Moment hierarchy for the spin-1/2 Heisenberg model on a five-coordinated trigonal net, J = (1, 0.3, 0.6)

Spins 1/2 sit on an infinite five-coordinated trigonal net. Its 3D cell has six sites (A1 to A6), and A6(0,1,0) is A6 shifted by (0,1,0) cells. Each cell's 15 bonds form three symmetry classes:
class 1, J₁ = 1: A1–A3, A2–A6(0,1,0), A4–A5 (making dimers)
class 2, J₂ = 0.3: A1–A3(1,0,0), A1–A3(0,−1,0), A2–A6, A2–A6(−1,0,0), A4–A5(−1,0,0), A4–A5(−1,−1,0) (making chains)
class 3, J₃ = 0.6: A1–A2, A1–A2(0,−1,0), A3–A4, A3–A4(−1,0,0), A5–A6(0,0,1), A5–A6(1,1,1) (making chains)
H = Σ J Sᵢ·Sⱼ counts each bond once, with ħ = 1. Bound the ground-state energy per site, e.

Bounds and proved ranges are rounded outwards (lower ends down, upper ends up), and a tiny safety margin can shift even round values. Gaps and percentages come from the printed numbers.

Let c₁, c₂, c₃ be the means of ⟨S·S⟩ over each class. Then e = 0.5 c₁ + 0.3 c₂ + 0.6 c₃. Squares give a first bound. Their four-spin terms cancel by S×S = iS, and an unbonded pair is given its extreme S·S.
Let S be A1's spin, and L₁ the spin of A3, L₂ the sum over A3(1,0,0), A3(0,−1,0) and L₃ the sum over A2, A2(0,−1,0). For U = −1.98 S − 0.5 L₁ − 0.12 L₂ − 0.26 L₃ + iS×(L₁ + 0.24 L₂ + 0.52 L₃) and V = 0.99 + S·(L₁ + 0.24 L₂ + 0.52 L₃),
  0 ≤ U†·U + V² = 3.9204 + 5.92 S·L₁ + 1.7856 S·L₂ + 3.5776 S·L₃ + L₁² + 0.48 L₁·L₂ + 1.04 L₁·L₃ + 0.0576 L₂² + 0.2496 L₂·L₃ + 0.2704 L₃².
On average S·L₁ = c₁, S·L₂ = 2c₂, S·L₃ = 2c₃, L₁² = 0.75, L₁·L₂ ≤ 0.5, L₁·L₃ ≤ 0.5, L₂² ≤ 2, L₂·L₃ ≤ 1 and L₃² ≤ 2, so 5.92 c₁ + 3.5712 c₂ + 7.1552 c₃ ≥ −6.336.
Multiplying by 0.08386 gives e ≥ −0.53134 + R, with the remainder R = 0.00355 c₁ + 0.00052 c₂ − 0.00004 c₃ (rounded away from zero). Since c₁ ≥ −3/4, c₂ ≥ −3/4 and c₃ ≤ 1/4, R ≥ −0.00307. So e ≥ −0.5345.

Any state bounds e from above. These repeat a unit along the given cell vectors, perhaps with commuting or disjoint gates on top, so that interval arithmetic can evaluate them on the infinite lattice.
optimized unit | repeated by | e ≤
six unentangled spins | (1,0,0) (0,1,0) (0,0,1) | −0.35 + 10⁻⁶
six spins with 15 commuting gates exp(−iθSᶻSᶻ), one a bond, in local axes | (1,0,0) (0,1,0) (0,0,1) | −0.4519
one 12-site cluster | (1,2,0) (1,1,−1) (1,0,0) | −0.4380
two 12-site clusters joined by three 4-site and four 3-site gates | (2,0,0) (1,0,−1) (0,2,0) | −0.4560

The matrix ⟨P†Q⟩ over any list of operators is positive semidefinite in every state. A ground state averaged over symmetries keeps its energy, so entries can be equated under translations and 6 point operations, and many vanish or coincide by spin symmetries and time reversal. Optimizing over the remaining entries, or moments, is a semidefinite program, whose dual certificate is verified in interval arithmetic. The list is centred on A1, with 1 included, and reach is the sum of an operator's sites' distances from the centre, in bonds. For example, with A1, A3, A3(1,0,0) as sites 0 to 2, the matrix's real part, summed over components, includes
P \ Q | S₀ | S₁ | S₂ | iS₀×S₁ | iS₀×S₂
S₀ | 3/4 | c₁ | c₂ | −c₁ | −c₂
S₁ | c₁ | 3/4 | ⟨S₁·S₂⟩ | c₁ | 0
S₂ | c₂ | ⟨S₁·S₂⟩ | 3/4 | 0 | c₂
iS₀×S₁ | −c₁ | c₁ | 0 | 3/8 − (1/2)c₁ | (1/2)⟨S₁·S₂⟩
iS₀×S₂ | −c₂ | 0 | c₂ | (1/2)⟨S₁·S₂⟩ | 3/8 − (1/2)c₂

rung | operators added (how many) | moments | e ≥ | relative gap to −0.4560 | uncertified c₁, c₂, c₃ | seconds
1 | Sᵢ to reach 1 (6) | 11 | −1.0501 | 130% | −0.75, −0.75, −0.75 | <0.1
2 | Sᵢ to reach 2 (22) | 61 | −1.0501 | 130% | −0.75, −0.75, −0.75 | <0.1
3 | Sᵢ·Sⱼ on bonds to reach 1 (5) | 61 | −0.6811 | 49% | −0.49, −0.47, −0.49 | <0.1
4 | Sᵢ×Sⱼ on bonds to reach 3 (25) | 350 | −0.5037 | 10% | −0.47, −0.24, −0.33 | <0.1
5 | rank-2 SᵢSⱼ on bonds to reach 1 (5) | 350 | −0.5037 | 10% | −0.47, −0.24, −0.33 | <0.1
6 | products of spins two steps apart to reach 2 (78) | 1324 | −0.4910 | 7.7% | −0.49, −0.21, −0.31 | 0.7
7 | three-spin products to reach 2 (40) | 1324 | −0.4897 | 7.4% | −0.49, −0.21, −0.30 | 1
8 | Sᵢ to reach 3 (56); Sᵢ·Sⱼ on bonds to reach 3 (25); rank-2 SᵢSⱼ on bonds to reach 3 (25); three-spin products to reach 4 (136) | 4384 | −0.4834 | 6.0% | −0.48, −0.22, −0.30 | 25
Rank 2 is the symmetric traceless part of the tensor product, and pairs two steps apart get all three products. Three-spin products live on connected triples, as Sᵢ(Sⱼ·Sₖ) and Sᵢ·(Sⱼ×Sₖ). The levels of a three-arm star require c₁ + 2c₃ ≥ −1.25, but rungs 1, 2 and 3 have −2.25, −2.25 and −1.47. Rung 4 has −1.13.

Starting from rung 7's −0.4897, each group of operators is either dropped or extended by one shell, and the extensions' gains were used to choose rung 8:
operators | e ≥ if dropped | next reach (how many) | moments | e ≥ if extended
Sᵢ | −0.5015 | 3 (56) | 2015 | −0.4852
Sᵢ·Sⱼ on bonds | −0.4897 | 3 (25) | 1699 | −0.4896
Sᵢ×Sⱼ on bonds | −0.5015 | not run | – | –
rank-2 SᵢSⱼ on bonds | −0.4897 | 3 (25) | 1699 | −0.4897
products of spins two steps apart | −0.4987 | not run | – | –
three-spin products | −0.4910 | 3 (120) | 1699 | −0.4861
Of the extensions that were run, that of Sᵢ gains most, 0.0045 or 13% of that rung's gap. Adding Sᵢ·Sⱼ on bonds gained 0.369 at first, but none of that is lost by dropping them now.

Rung 8 raises the −0.5345 worked out above to −0.4834, with a separate certificate that isn't printed. So −0.4834 ≤ e ≤ −0.4560, which is 0.1060 to 0.1334 below the unentangled state's −0.35. Quantum Monte Carlo on 1536 sites at temperature 1/40 gives an uncertified −0.4648 ± 0.0001, 68% of the way from the lower bound to the upper. Minimizing and maximizing a mean under rung 7 and e ≤ −0.4560 bounds it too.
symmetry-averaged mean | rung 8, uncertified | best trial state | proved range
c₁ | −0.480 | −0.467 | −0.664 to −0.284
c₂ | −0.215 | −0.182 | −0.344 to −0.053
c₃ | −0.297 | −0.280 | −0.413 to −0.142
S·S on A1–A4 (2 steps) | 0.199 | not run | 0.073 to 0.247
S·S on A1–A1(1,0,0) (2 steps) | 0.170 | not run | −0.023 to 0.243
S·S on A1–A2(1,0,0) (3 steps) | −0.172 | not run | −0.377 to 0.155
S·S on A1–A2(−1,−1,0) (3 steps) | −0.162 | not run | not run
S·S on A1–A4(0,1,0) (4 steps) | 0.176 | not run | not run

At other values of J₂, rung 7 and a state with commuting gates, its repeating unit and angles chosen afresh for each row, give these bounds, beside the rung's uncertified means:
J₂ | e ≥ | e ≤ | relative gap | c₁ | c₂ | c₃ | S·S on A1–A4
−0.3 | −0.4385 | −0.3766 | 16% | −0.59 | 0.05 | −0.21 | 0.11
−0.1 | −0.4348 | −0.3875 | 12% | −0.58 | −0.03 | −0.24 | 0.14
0.1 | −0.4537 | −0.4139 | 9.6% | −0.53 | −0.14 | −0.29 | 0.18
0.5 | −0.5384 | −0.4995 | 7.8% | −0.44 | −0.27 | −0.30 | 0.21
0.7 | −0.5967 | −0.5547 | 7.6% | −0.41 | −0.31 | −0.29 | 0.21
1.1 | −0.7335 | −0.6815 | 7.6% | −0.34 | −0.37 | −0.26 | 0.20